Ground-state energy in 24 dimensions of matter with the Yukawa repulsion exp(−16r)/r

Identical classical particles lie in 24 dimensions at mean density 1, with the pair energy v(r) = exp(−16r)/r. Bound e₀, the infimum of the energy per particle e over all periodic configurations, with any cell and any number of particles in it.

Bounds are rounded outwards (lower ones down, upper ones up). Gaps come from the printed bounds.

The potential is a mixture of Gaussians, v = ∫ exp(−τr²) dμ with dμ = exp(−64/τ) dτ/√(πτ). Each is positive and has a positive transform, so it contributes at least the larger of 0 and [(π/τ)¹² − 1]/2. So split v at τ = π into the narrow part s and the wide part w, with ŵ(k) = ∫₀^π (π/τ)¹² exp(−π²k²/τ) dμ. Poisson summation gives
e = b + ½ Σ n s(r) + ½ Σ m ŵ(k),
where n is the mean number of partners at distance r, m ≥ 0 is the Bragg intensity at |k| > 0 (1 for each reciprocal vector of a lattice), and transforms use exp(−2πik·x). Both sums are nonnegative, as in Onsager's argument, so e₀ ≥ b = [ŵ(0) − w(0)]/2 ≈ (0.00000000013315 − 0.00000000006516)/2, which rounds down to 0.00000000003399.

Crystals, with both sums taken over all shells and their tails bounded:
crystal | first two r (n) | ½ Σ n s | first two k (m) | ½ Σ m ŵ | e, at most
Leech | 2 (196560), 2.449 (1.68×10⁷) | 0.0000000005985 | 2 (196560), 2.449 (1.68×10⁷) | 0.0000000000241 | 0.0000000006566
D₂₄⁺ | 1.414 (1104), 2 (170064) | 0.00000005856853 | 1.414 (1104), 2 (170064) | 0.00000000010894 | 0.0000000587115
D₂₄ | 1.374 (1104), 1.943 (170064) | 0.00000011517651 | 1.029 (48), 1.456 (1104) | 0.00000000018543 | 0.0000001153960
D₂₄* | 1.029 (48), 1.456 (1104) | 0.0000016728994 | 1.374 (1104), 1.943 (170064) | 0.0000000001702 | 0.0000016731036
ℤ²⁴ | 1 (48), 1.414 (1104) | 0.0000027636354 | 1 (48), 1.414 (1104) | 0.0000000002683 | 0.0000027639377

The sums can't both be small. For any radial Schwartz function g, Σ n g(r) − Σ m ĝ(k) = ĝ(0) − g(0), so g ≤ s and ĝ ≥ −ŵ give Cohn and Kumar's bound e₀ ≥ b + [ĝ(0) − g(0)]/2. One shell, the same in r and k, satisfies this identity for every cubic in x = πr² times e⁻ˣ if x² − 21x + 91 = 0 and n = m = eˣ/((1/6)x − 1). The larger root is x = 14.89, so r = 2.1769 and n = 1972000. A cubic can thus gain at most (1972000/2)(2.899×10⁻¹⁶ + 1.935×10⁻¹⁷), which rounds up to 3.05×10⁻¹⁰. With x = πr² and y = πk², the transform takes x, x², x³ times e⁻ˣ to 12 − y, 156 − 26y + y², 2184 − 546y + 42y² − y³ times e⁻ʸ. So
g = (2.874×10⁻¹⁰ + (1.531×10⁻¹¹)x + (2.103×10⁻¹¹)x² − (1.314×10⁻¹²)x³) e⁻ˣ has
ĝ = (8.82024×10⁻¹⁰ + (1.55354×10⁻¹⁰)y − (3.4158×10⁻¹¹)y² + (1.314×10⁻¹²)y³) e⁻ʸ.
Interval arithmetic proves both inequalities for this pair, which gains 2.97312×10⁻¹⁰: e₀ ≥ 0.00000000033.

Optimized polynomials, verified in the same way. Gaps are relative to the upper bound. The shells (uncertified) are the first with a weight over 0.001 in the relaxed optimum, the cheapest n, m ≥ 0 that obey Poisson's formula to that degree. No configuration need have them.
degree | r (n) | k (m) | lower bound | gap | seconds
3 | 2.177 (1.97×10⁶) | 2.177 (1.97×10⁶) | 0.000000000338 | 49% | 0.1
7 | 2.073 (5.25×10⁵), 2.66 (1.71×10⁸) | 2.073 (5.25×10⁵), 2.66 (1.71×10⁸) | 0.000000000507 | 23% | 0.1
11 | 2.032 (3.07×10⁵), 2.543 (4.85×10⁷) | 2.033 (3.07×10⁵), 2.543 (4.85×10⁷) | 0.0000000005878 | 10% | 0.1
19 | 2.007 (216714), 2.471 (2.15×10⁷) | 2.007 (216714), 2.471 (2.15×10⁷) | 0.0000000006405 | 2.5% | 0.2
Degree 31 gave no better verified bound. So 0.0000000006405 ≤ e₀ ≤ 0.0000000006566. Cohn, Kumar, Miller, Radchenko and Viazovska proved the Leech lattice optimal for every Gaussian, so it is the true ground state here.

On the Leech crystal, the slack n (s − g)/2 or m (ŵ + ĝ)/2 of the last g is shared as 2.8% at r = 2, 5.2% at r = 2.449, 10.4% at r = 2.828, 1.2% at k = 2, 3.7% at k = 2.449, 8.7% at k = 2.828 and 68.0% farther out.

With the g of degree 19, Σ n (s − g) is at most twice the gap of 1.61×10⁻¹¹ in any configuration at least as good as the best crystal here. For r ≤ 1.6, s − g ≥ 3.7×10⁻¹², so a particle averages at most 8.8 partners there, where an ideal gas has 153. For r ≤ 1.8, s − g ≥ 6.6×10⁻¹⁴, so a particle averages at most 488 partners there, where an ideal gas has 2600.